Bounding H² instead of H: ten Majorana fermions with eight couplings

The γᵢ are Hermitian, with γᵢγⱼ + γⱼγᵢ = 2δᵢⱼ, and act on 32 states, of both fermion parities. A string is a Hermitian product such as iγ₁γ₂, and squares to 1. Enclose the lowest eigenvalue E₀ of
  (a) H = −3iγ₁γ₂ − iγ₁γ₈ − 4iγ₈γ₉ − γ₁γ₄γ₉γ₁₀ + γ₃γ₄γ₇γ₉ + γ₃γ₅γ₆γ₈ − 4γ₃γ₇γ₉γ₁₀ − 3γ₆γ₇γ₈γ₁₀
  (b) H = iγ₁γ₂ + 2iγ₁γ₈ + iγ₈γ₉ + 3γ₁γ₄γ₉γ₁₀ + γ₃γ₄γ₇γ₉ + 2γ₃γ₅γ₆γ₈ + γ₃γ₇γ₉γ₁₀ + 2γ₆γ₇γ₈γ₁₀

Bounds are rounded outwards (lower ones down, upper ones up). Percentages come from the rounded numbers as printed.

(a) A sum Σ aP of mutually anticommuting strings squares to Σ a², so it is at least −√(Σ a²). Splitting the terms into such groups,
  −iγ₁γ₈ − 3γ₆γ₇γ₈γ₁₀ − γ₁γ₄γ₉γ₁₀ ≥ −√(1 + 9 + 1) = −√11
  γ₃γ₅γ₆γ₈ + γ₃γ₄γ₇γ₉ − 4iγ₈γ₉ − 4γ₃γ₇γ₉γ₁₀ ≥ −√(1 + 1 + 16 + 16) = −√34
  −3iγ₁γ₂ ≥ −3
and E₀ ≥ −3 − √11 − √34 ≥ −12.1476.

In H², only commuting pairs leave cross terms:
  2(−3iγ₁γ₂)(−4iγ₈γ₉) = −24γ₁γ₂γ₈γ₉
  2(−3iγ₁γ₂)(γ₃γ₄γ₇γ₉) = −6iγ₁γ₂γ₃γ₄γ₇γ₉
  2(−3iγ₁γ₂)(γ₃γ₅γ₆γ₈) = −6iγ₁γ₂γ₃γ₅γ₆γ₈
  2(−3iγ₁γ₂)(−4γ₃γ₇γ₉γ₁₀) = 24iγ₁γ₂γ₃γ₇γ₉γ₁₀
  2(−3iγ₁γ₂)(−3γ₆γ₇γ₈γ₁₀) = 18iγ₁γ₂γ₆γ₇γ₈γ₁₀
  2(−iγ₁γ₈)(γ₃γ₄γ₇γ₉) = 2iγ₁γ₃γ₄γ₇γ₈γ₉
  2(−iγ₁γ₈)(−4γ₃γ₇γ₉γ₁₀) = 8iγ₁γ₃γ₇γ₈γ₉γ₁₀
  2(−γ₁γ₄γ₉γ₁₀)(γ₃γ₄γ₇γ₉) = −2γ₁γ₃γ₇γ₁₀
  2(−γ₁γ₄γ₉γ₁₀)(γ₃γ₅γ₆γ₈) = 2γ₁γ₃γ₄γ₅γ₆γ₈γ₉γ₁₀
  2(−γ₁γ₄γ₉γ₁₀)(−4γ₃γ₇γ₉γ₁₀) = 8γ₁γ₃γ₄γ₇
  2(γ₃γ₅γ₆γ₈)(−3γ₆γ₇γ₈γ₁₀) = −6γ₃γ₅γ₇γ₁₀
  2(−4γ₃γ₇γ₉γ₁₀)(−3γ₆γ₇γ₈γ₁₀) = −24γ₃γ₆γ₈γ₉
So H² = 54 − 24γ₁γ₂γ₈γ₉ − 6iγ₁γ₂γ₃γ₄γ₇γ₉ − 6iγ₁γ₂γ₃γ₅γ₆γ₈ + 24iγ₁γ₂γ₃γ₇γ₉γ₁₀ + 18iγ₁γ₂γ₆γ₇γ₈γ₁₀ + 2iγ₁γ₃γ₄γ₇γ₈γ₉ + 8iγ₁γ₃γ₇γ₈γ₉γ₁₀ − 2γ₁γ₃γ₇γ₁₀ + 2γ₁γ₃γ₄γ₅γ₆γ₈γ₉γ₁₀ + 8γ₁γ₃γ₄γ₇ − 6γ₃γ₅γ₇γ₁₀ − 24γ₃γ₆γ₈γ₉.

Grouping again,
  8γ₁γ₃γ₄γ₇ − 24γ₁γ₂γ₈γ₉ + 24iγ₁γ₂γ₃γ₇γ₉γ₁₀ + 8iγ₁γ₃γ₇γ₈γ₉γ₁₀ ≤ √(64 + 576 + 576 + 64) = 16√5
  −6iγ₁γ₂γ₃γ₅γ₆γ₈ − 24γ₃γ₆γ₈γ₉ + 2iγ₁γ₃γ₄γ₇γ₈γ₉ ≤ √(36 + 576 + 4) = 2√154
  −6iγ₁γ₂γ₃γ₄γ₇γ₉ − 2γ₁γ₃γ₇γ₁₀ + 18iγ₁γ₂γ₆γ₇γ₈γ₁₀ ≤ √(36 + 4 + 324) = 2√91
  −6γ₃γ₅γ₇γ₁₀ + 2γ₁γ₃γ₄γ₅γ₆γ₈γ₉γ₁₀ ≤ √(36 + 4) = 2√10
Thus H² ≤ 54 + 16√5 + 2√10 + 2√91 + 2√154 and E₀ ≥ −11.8322.

For an upper bound, start from the uniform mixture with iγ₁γ₂ = γ₆γ₇γ₈γ₁₀ = γ₃γ₇γ₉γ₁₀ = 1. With c = cos θ and s = sin θ, U = exp(iθG/2) has U†PU = cP + i·sPG if P anticommutes with G. Apply U for
  G = γ₃γ₇γ₈γ₁₀, c₁ = 15/17, s₁ = 8/17
Only products of the fixed strings have nonzero means in the starting state, so ⟨iγ₁γ₂⟩ = 1, ⟨iγ₁γ₈⟩ = ⟨γ₁γ₄γ₉γ₁₀⟩ = ⟨γ₃γ₄γ₇γ₉⟩ = ⟨γ₃γ₅γ₆γ₈⟩ = 0, ⟨iγ₈γ₉⟩ = s₁ = 8/17, ⟨γ₃γ₇γ₉γ₁₀⟩ = ⟨γ₆γ₇γ₈γ₁₀⟩ = c₁ = 15/17. This gives ⟨H⟩ = −3 − 4·(8/17) − 4·(15/17) − 3·(15/17) = −188/17 ≤ −11.0588.

Hence −11.8322 ≤ E₀ ≤ −11.0588, a gap of 7.0% of the trial energy's depth below the spectrum's mean (at 0). Numerically (uncertified) E₀ ≈ −11.3726, so the lower bound has 59% of the slack.

(b) Grouping the terms,
  2iγ₁γ₈ + iγ₈γ₉ + 2γ₆γ₇γ₈γ₁₀ + 3γ₁γ₄γ₉γ₁₀ ≥ −√(4 + 1 + 4 + 9) = −3√2
  2γ₃γ₅γ₆γ₈ + γ₃γ₄γ₇γ₉ + γ₃γ₇γ₉γ₁₀ ≥ −√(4 + 1 + 1) = −√6
  iγ₁γ₂ ≥ −1
and E₀ ≥ −1 − 3√2 − √6 ≥ −7.6922.

The cross terms are
  2(iγ₁γ₂)(iγ₈γ₉) = −2γ₁γ₂γ₈γ₉
  2(iγ₁γ₂)(γ₃γ₄γ₇γ₉) = 2iγ₁γ₂γ₃γ₄γ₇γ₉
  2(iγ₁γ₂)(2γ₃γ₅γ₆γ₈) = 4iγ₁γ₂γ₃γ₅γ₆γ₈
  2(iγ₁γ₂)(γ₃γ₇γ₉γ₁₀) = 2iγ₁γ₂γ₃γ₇γ₉γ₁₀
  2(iγ₁γ₂)(2γ₆γ₇γ₈γ₁₀) = 4iγ₁γ₂γ₆γ₇γ₈γ₁₀
  2(2iγ₁γ₈)(γ₃γ₄γ₇γ₉) = −4iγ₁γ₃γ₄γ₇γ₈γ₉
  2(2iγ₁γ₈)(γ₃γ₇γ₉γ₁₀) = 4iγ₁γ₃γ₇γ₈γ₉γ₁₀
  2(3γ₁γ₄γ₉γ₁₀)(γ₃γ₄γ₇γ₉) = 6γ₁γ₃γ₇γ₁₀
  2(3γ₁γ₄γ₉γ₁₀)(2γ₃γ₅γ₆γ₈) = −12γ₁γ₃γ₄γ₅γ₆γ₈γ₉γ₁₀
  2(3γ₁γ₄γ₉γ₁₀)(γ₃γ₇γ₉γ₁₀) = 6γ₁γ₃γ₄γ₇
  2(2γ₃γ₅γ₆γ₈)(2γ₆γ₇γ₈γ₁₀) = 8γ₃γ₅γ₇γ₁₀
  2(γ₃γ₇γ₉γ₁₀)(2γ₆γ₇γ₈γ₁₀) = −4γ₃γ₆γ₈γ₉
So H² = 25 − 2γ₁γ₂γ₈γ₉ + 2iγ₁γ₂γ₃γ₄γ₇γ₉ + 4iγ₁γ₂γ₃γ₅γ₆γ₈ + 2iγ₁γ₂γ₃γ₇γ₉γ₁₀ + 4iγ₁γ₂γ₆γ₇γ₈γ₁₀ − 4iγ₁γ₃γ₄γ₇γ₈γ₉ + 4iγ₁γ₃γ₇γ₈γ₉γ₁₀ + 6γ₁γ₃γ₇γ₁₀ − 12γ₁γ₃γ₄γ₅γ₆γ₈γ₉γ₁₀ + 6γ₁γ₃γ₄γ₇ + 8γ₃γ₅γ₇γ₁₀ − 4γ₃γ₆γ₈γ₉.

Grouping again,
  6γ₁γ₃γ₄γ₇ − 2γ₁γ₂γ₈γ₉ + 2iγ₁γ₂γ₃γ₇γ₉γ₁₀ + 4iγ₁γ₃γ₇γ₈γ₉γ₁₀ ≤ √(36 + 4 + 4 + 16) = 2√15
  4iγ₁γ₂γ₃γ₅γ₆γ₈ − 4γ₃γ₆γ₈γ₉ − 4iγ₁γ₃γ₄γ₇γ₈γ₉ ≤ √(16 + 16 + 16) = 4√3
  2iγ₁γ₂γ₃γ₄γ₇γ₉ + 4iγ₁γ₂γ₆γ₇γ₈γ₁₀ ≤ √(4 + 16) = 2√5
  6γ₁γ₃γ₇γ₁₀ + 8γ₃γ₅γ₇γ₁₀ − 12γ₁γ₃γ₄γ₅γ₆γ₈γ₉γ₁₀ ≤ √(36 + 64 + 144) = 2√61
Thus H² ≤ 25 + 4√3 + 2√5 + 2√15 + 2√61 and E₀ ≥ −7.7309. Here squaring loses, and the first bound stands.

For an upper bound, start from the uniform mixture with γ₃γ₅γ₆γ₈ = γ₁γ₄γ₉γ₁₀ = −1. Apply U in turn for
  G = iγ₁γ₄γ₆γ₇γ₈γ₉, c₁ = 4/5, s₁ = 3/5
  G = γ₁γ₃γ₅γ₆, c₂ = 12/13, s₂ = −5/13
  G = iγ₅γ₆γ₇γ₈γ₉γ₁₀, c₃ = 12/13, s₃ = 5/13
  G = iγ₄γ₅γ₆γ₇γ₈γ₉, c₄ = 24/25, s₄ = −7/25
Then ⟨iγ₁γ₂⟩ = ⟨iγ₈γ₉⟩ = 0, ⟨iγ₁γ₈⟩ = s₂c₃c₄ = −288/845, ⟨γ₁γ₄γ₉γ₁₀⟩ = −c₁c₂ = −48/65, ⟨γ₃γ₄γ₇γ₉⟩ = c₂c₃s₄ = −1008/4225, ⟨γ₃γ₅γ₆γ₈⟩ = −c₂c₃c₄ = −3456/4225, ⟨γ₃γ₇γ₉γ₁₀⟩ = −c₂s₃ = −60/169, ⟨γ₆γ₇γ₈γ₁₀⟩ = −s₁c₂c₄ = −864/1625. This gives ⟨H⟩ = 2·(−288/845) + 3·(−48/65) − 1008/4225 + 2·(−3456/4225) − 60/169 + 2·(−864/1625) ≤ −6.1900.

Hence −7.6922 ≤ E₀ ≤ −6.1900, a gap of 24% of the trial energy's depth below the spectrum's mean (at 0). Numerically E₀ ≈ −7.0710, so the upper bound has 59% of the slack.